Weighted Anderson clusters for the spin-½ Heisenberg J₁–J₂ chain with ring exchange

Each site n ∈ ℤ has a spin Sₙ of length ½ (ħ = 1), and

H = Σₙ [Sₙ·Sₙ₊₁ + 0.5 [Sₙ·Sₙ₊₂ + R(Sₙ, Sₙ₊₁, Sₙ₊₃, Sₙ₊₂)]],

where R is the cyclic permutation of four spins plus its inverse. Bound the ground-state energy per site, e, by sharing each coupling among its copies in a finite cluster, equally and then optimally.

Gaps come from the printed, rounded bounds.

If the translates of K add up to H, then e is at least K's lowest level. All bounds are verified and rounded outwards. On S₁…S₄, equal shares give

K = (1/3) (S₁·S₂ + S₂·S₃ + S₃·S₄) + (1/4) (S₁·S₃ + S₂·S₄) + (1/2) R(S₁, S₂, S₄, S₃).

For total spin 0, with S₁ + S₂ of length 0 or 1, the matrix is [[0, 11√3/24], [11√3/24, −3/4]]. The sectors of K begin at −(9 + 2√111)/24 ≈ −1.253 for total spin 0 (2 multiplets), −29/24 ≈ −1.208 for 1 (3) and 1.375 for 2 (1). So e ≥ −1.253.

The lowest multiplet has ⟨S₁·S₂⟩ = −0.04, ⟨S₂·S₃⟩ = −0.75 and ⟨S₃·S₄⟩ = −0.04. To first order, moving part of a positive coupling to a copy with a higher mean raises the level. Optimizing and rounding gives

K = 0.35 S₁·S₂ + 0.3 S₂·S₃ + 0.35 S₃·S₄ + 0.25 S₁·S₃ + 0.25 S₂·S₄ + 0.5 R(S₁, S₂, S₄, S₃).

For total spin 0, with S₁ + S₂ of length 0 or 1, the matrix is [[−1/40, 9√3/20], [9√3/20, −29/40]]. The sectors of K begin at −(15 + 4√73)/40 ≈ −1.2294 for total spin 0, −1.225 for 1 and 1.375 for 2. So e ≥ −1.230. This cluster's −1.227 in the table below uses the shares before rounding.

Matrix-product states of bond dimension χ give e ≤ −0.609 (χ = 2), −0.689 (χ = 4), −0.752 (χ = 8), −0.770 (χ = 16), −0.778 (χ = 32) and −0.780 (χ = 48). The table has each cluster's lower bound with equal shares, that level's total spin, and the bound with optimized shares. A gap is the distance to −0.780 as a fraction of that bound's depth below the infinite-temperature energy of 0.125.

cluster | states | equal shares | total spin | gap | optimized | gap | time
S₁…S₄ | 16 | −1.253 | 0 | 52% | −1.227 | 49% | 0.01 s
S₁…S₅ | 32 | −1.239 | ½ | 51% | −1.225 | 49% | 0.02 s
S₁…S₆ | 64 | −1.062 | 1 | 31% | −1.031 | 28% | 0.03 s
S₁…S₇ | 128 | −0.992 | ½ | 23% | −0.915 | 15% | 0.04 s
S₁…S₈ | 256 | −0.917 | 0 | 15% | −0.877 | 11% | 0.1 s
S₁…S₉ | 512 | −0.901 | ½ | 13% | −0.860 | 8.8% | 0.4 s
S₁…S₁₀ | 1024 | −0.910 | 0 | 14% | −0.855 | 8.3% | 1 s
S₁…S₁₁ | 2048 | −0.881 | 3/2 | 11% | −0.840 | 6.6% | 2 s
S₁…S₁₂ | 4096 | −0.888 | 0 | 12% | −0.833 | 5.9% | 9 s
S₁…S₁₃ | 8192 | −0.860 | ½ | 8.8% | −0.824 | 4.9% | 7 s
S₁…S₁₄ | 16384 | −0.857 | 0 | 8.5% | −0.817 | 4.1% | 20 s

So −0.817 ≤ e ≤ −0.780. The lower bound comes from the row S₁…S₁₄, by a separate certificate that is not printed. Optimized, S₁…S₁₀ already beats the −0.857 of 14 spins with equal shares. On S₁…S₁₁ optimizing gains 0.041. With the rest kept equal, reweighting Sₙ·Sₙ₊₁ alone recovers 11% of the unrounded gain; Sₙ·Sₙ₊₂ alone, 12%; R(Sₙ, Sₙ₊₁, Sₙ₊₃, Sₙ₊₂) alone, 67% (separate gains need not add up).

On S₁…S₁₄, the rounded shares below, listed from left to right, prove e ≥ −0.819. This cluster's −0.817 in the table above uses the shares before rounding. At the optimum, some state of the lowest level gives all copies of a term one mean. The means are uncertified.

term | copies' means at equal shares | new shares | common mean at the optimum | trial state
Sₙ·Sₙ₊₁ | −0.39, −0.23, −0.16, −0.13, −0.11, −0.23, −0.32, −0.23, −0.11, −0.13, −0.16, −0.23, −0.39 | 0.01, 0.02, 0.04, 0.1, 0.12, 0.14, 0.14, 0.14, 0.12, 0.1, 0.04, 0.02, 0.01 | −0.176 | −0.176
Sₙ·Sₙ₊₂ | −0.001, −0.02, −0.19, −0.07, −0.12, 0.03, 0.03, −0.12, −0.07, −0.19, −0.02, −0.001 | 0, 0.02, 0.03, 0.06, 0.07, 0.07, 0.08, 0.07, 0.05, 0.03, 0.02, 0 | −0.079 | −0.080
R(Sₙ, Sₙ₊₁, Sₙ₊₃, Sₙ₊₂) | −1.44, −1.34, −1.34, −0.99, −1.06, −1.07, −1.06, −0.99, −1.34, −1.34, −1.44 | 0.02, 0.03, 0.04, 0.06, 0.07, 0.06, 0.07, 0.06, 0.04, 0.03, 0.02 | −1.202 | −1.129

Periodic rings have the uncertified energies per site −0.7984 for 14 sites (inside [−0.817, −0.780]), −0.8013 for 15 (inside) and −0.7736 for 16 (above).

With coupling J on R(Sₙ, Sₙ₊₁, Sₙ₊₃, Sₙ₊₂), the cluster S₁…S₄ has these rounded best shares. The upper bounds use χ ≤ 16.

J | equal-share bound | shares of Sₙ·Sₙ₊₁ | Sₙ·Sₙ₊₂ | e ≥ | e ≤
0.25 | −0.757 | 0.355, 0.29, 0.355 | 0.25, 0.25 | −0.73 | −0.499
0.75 | −1.752 | 0.35, 0.3, 0.35 | 0.25, 0.25 | −1.728 | −1.050
1 | −2.252 | 0.35, 0.3, 0.35 | 0.25, 0.25 | −2.228 | −1.331
1.5 | −3.251 | 0.35, 0.3, 0.35 | 0.25, 0.25 | −3.227 | −1.896